The Neumann gap of a polyomino of 13 squares

· · · · · A
· · B C D E
· F G H · ·
I J K · · ·
L M · · · ·

With ∂ψ/∂n = 0 on the boundary of these 13 unit squares, the continuum −∇² has λ₁ = 0. Bound λ₂. Does the Payne–Weinberger bound for convex regions survive?

Bounds are rounded outwards (lower ones down, upper ones up). Widths come from the printed bounds.

Let m be the mean of ψ on a square. Over adjacent pairs, Σ(m − m′)² ≤ ∫|∇ψ|², and the variance within the squares is at most ∫|∇ψ|²/π². Adding the variances between and within them gives 1/λ₂ ≤ 1/a + 1/π², where a is the gap of the squares' graph Laplacian.

Dropping CH, JK and LM leaves a tree. Join every pair of squares by its path. By Cauchy–Schwarz, 13/a is at most the largest total length of the paths through one link.

link | smaller side | sizes | each side's summed distances to it | total length
BG | ABCDE | 5, 8 | 10, 15 | 5×8 + 8×10 + 5×15 = 195
FG | FIJLM | 5, 8 | 8, 17 | 5×8 + 8×8 + 5×17 = 189
BC | ACDE | 4, 9 | 6, 23 | 4×9 + 9×6 + 4×23 = 182
FJ | IJLM | 4, 9 | 4, 25 | 4×9 + 9×4 + 4×25 = 172
CD | ADE | 3, 10 | 3, 32 | 3×10 + 10×3 + 3×32 = 156
DE | AE | 2, 11 | 1, 42 | 2×11 + 11×1 + 2×42 = 117
IJ | IL | 2, 11 | 1, 35 | 2×11 + 11×1 + 2×35 = 103
AE | A | 1, 12 | 0, 53 | 12 + 53 = 65
IL | L | 1, 12 | 0, 46 | 12 + 46 = 58
JM | M | 1, 12 | 0, 37 | 12 + 37 = 49
GH | H | 1, 12 | 0, 29 | 12 + 29 = 41
GK | K | 1, 12 | 0, 29 | 12 + 29 = 41

So a ≥ 1/15 and λ₂ ≥ 0.0662. The full Laplacian has the diagonal (1, 2, 3, 2, 2, 2, 4, 2, 2, 4, 2, 2, 2). With 0.135 taken off it, the pivots are 0.865, 1.87, 2.33, 1.44, 0.012, 1.87, 0.550, −54.7, 1.87, 2.74, 1.22, 1.19, 0.0099. Only H's is negative, so a > 0.135 and λ₂ ≥ 0.133. From above, try a bilinear ψ with these corner values:

  ·   ·   ·   ·   ·  21  21
  ·   ·   1   3   9  18  20
  ·  −7  −3   1   7  16  19
−12  −9  −6  −2   2   ·   ·
−12 −11  −9  −6   ·   ·   ·
−13 −12 −12   ·   ·   ·   ·

Summed from A to M, ∫|∇ψ|² = (34 + 112 + 240 + 510 + 52 + 112 + 150 + 250 + 34 + 76 + 148 + 12 + 34)/6 = 294, ∫ψ² = (14416 + 64 + 1020 + 5880 + 12016 + 1462 + 300 + 268 + 4372 + 2794 + 1264 + 5190 + 4372)/36 = 8903/6 and ∫ψ = 1. Without its mean, ψ gives λ₂ ≤ 0.199. On triangles of diameter h, Crouzeix–Raviart elements with Liu's correction, and conforming linear ones, give these lower and upper bounds:

h | edges | lower | upper | width/upper | time
1 | 89 | 0.152 | 0.197 | 23% | 9 ms
1/2 | 334 | 0.162 | 0.180 | 10% | 20 ms
1/4 | 1292 | 0.1671 | 0.1737 | 3.8% | 40 ms
1/8 | 5080 | 0.1689 | 0.1716 | 1.6% | 0.2 s (also bounding λ₃ to λ₆)

The farthest corners are 6 apart across and 5 in height. For a convex region, Payne and Weinberger would give λ₂ ≥ π²/61 ≥ 0.161. Here it happens to hold, since λ₂ ≥ 0.1689.